Ground-state bootstrap of two coupled Kerr oscillators with two-photon driving

Bosonic modes a and b have, with no cut-off on the number of quanta,
  H = a†²a² − 3a†a + 0.5(a†² + a²) + b†²b² − 3b†b + 0.5(b†² + b²) + 0.5(a†b† + ab).
Bound its lowest eigenvalue E₀ on both sides.

Bounds, including derived ones, are rounded outwards (lower ones down, upper ones up). Widths and growth factors come from the printed numbers, and keep two significant digits.

Means are taken in a ground state, averaged over (a, b) → (−a, −b), (a, b) → (b, a) and complex conjugation, so they are real. The equations of motion are
  [a, H] = 2a†a² + a† − 3a + 0.5b†
  [b, H] = 2b†b² + 0.5a† + b† − 3b
Stationarity, ⟨[O, H]⟩ = 0, gives
  O = a²: 4⟨a†a³⟩ − 4⟨a²⟩ + 2⟨a†a⟩ + ⟨b†a⟩ + 1 = 0
  O = ab: 2⟨a†a²b⟩ + 2⟨b†ab²⟩ + 0.5⟨a†a⟩ − 6⟨ab⟩ + 2⟨b†a⟩ + 0.5⟨b†b⟩ + 0.5 = 0
  O = b²: 4⟨b†b³⟩ + ⟨b†a⟩ − 4⟨b²⟩ + 2⟨b†b⟩ + 1 = 0
No operator lowers the ground energy, so ⟨O†[H, O]⟩ ≥ 0:
  O = a: −2⟨a†²a²⟩ − ⟨a²⟩ + 3⟨a†a⟩ − 0.5⟨ab⟩ ≥ 0
  O = a†: 2⟨a†²a²⟩ + ⟨a²⟩ + ⟨a†a⟩ + 0.5⟨ab⟩ − 3 ≥ 0
  O = a†a: −2⟨a²⟩ − 0.5⟨ab⟩ ≥ 0
  O = a†b: 2⟨a†²b†a²b⟩ − 2⟨a†b†²ab²⟩ − 0.5⟨a†a²b⟩ + ⟨b†a²b⟩ − ⟨a†ab²⟩ + 4⟨a†b†ab⟩ + 0.5⟨b†ab²⟩ − 2⟨b†²b²⟩ − ⟨ab⟩ − ⟨b²⟩ ≥ 0

By themselves, squares O†O with O above degree 2 add nothing, since their leading terms can't cancel. They count in the rows that impose both ⟨O†O⟩ ≥ 0 and ⟨O†[H, O]⟩ ≥ 0. The table has the least and greatest ⟨H⟩ that the constraints allow, for all O up to a degree, from exactly checked semidefinite duals. The width between them is relative to 1.44, the best upper bound's gain over the best coherent state, whose energy is about −10.125.

constraints | free moments | lower | upper | width | seconds
squares only | 15 | −11.79 | none | — | 0.03
both, degree 2 | 21 | −11.77 | −3.21 | 5.9 | 0.1
both, degree 3 | 44 | −11.621 | −7.88 | 2.6 | 0.3
both, degree 4 | 78 | −11.56890 | −10.79 | 0.54 | 2
both, degree 5 | 125 | −11.56873463 | −11.556 | 0.0088 | 13

A trial state with 30 oscillator states a mode gives E₀ ≤ −11.56873462. With constraints left out at degree 4, each bound's distance from the opposite end of the best interval, [−11.56873463, −11.56873462], grows by the factor in brackets:

restriction | lower | upper
O above degree 2 only annihilates | −11.69 (×730) | −3.86 (×9.9)
O above degree 2 has at most one creation operator | −11.599 (×180) | −6.82 (×6.1)
no O above degree 2 mixes modes | −11.591 (×130) | −7.68 (×5.0)
⟨O†[H, O]⟩ ≥ 0 only to degree 3, stationarity kept | −11.56890 (×1.0) | −8.81 (×3.5)
⟨O†O⟩ only to degree 3 | −11.590 (×130) | −9.01 (×3.3)

With ⟨H⟩ at most the trial state's energy, the constraints bound other means, beside uncertified values.

mean of | certified at degree 4 | an optimum with squares only
a†a | [2.51226, 2.51291] | 2.53
a†²a² | [4.8567, 4.8601] | 4.74
a†² + a² | [−3.8198, −3.8169] | −3.81
a†b + b†a | [4.4294, 4.4340] | 4.26
a†b† + ab | [−4.7846, −4.7808] | −4.62
a†b†ab | [6.4822, 6.4856] | 6.51

The best coherent state, rounded to a = 1.5i and b = 1.5i, gives E₀ ≤ −10.125. The ratio ⟨a†²a²⟩/⟨a†a⟩² is in [0.7691, 0.7701], so the number distribution is narrower than Poisson's. The covariance of a†a and b†b is positive, in [0.1674, 0.1742].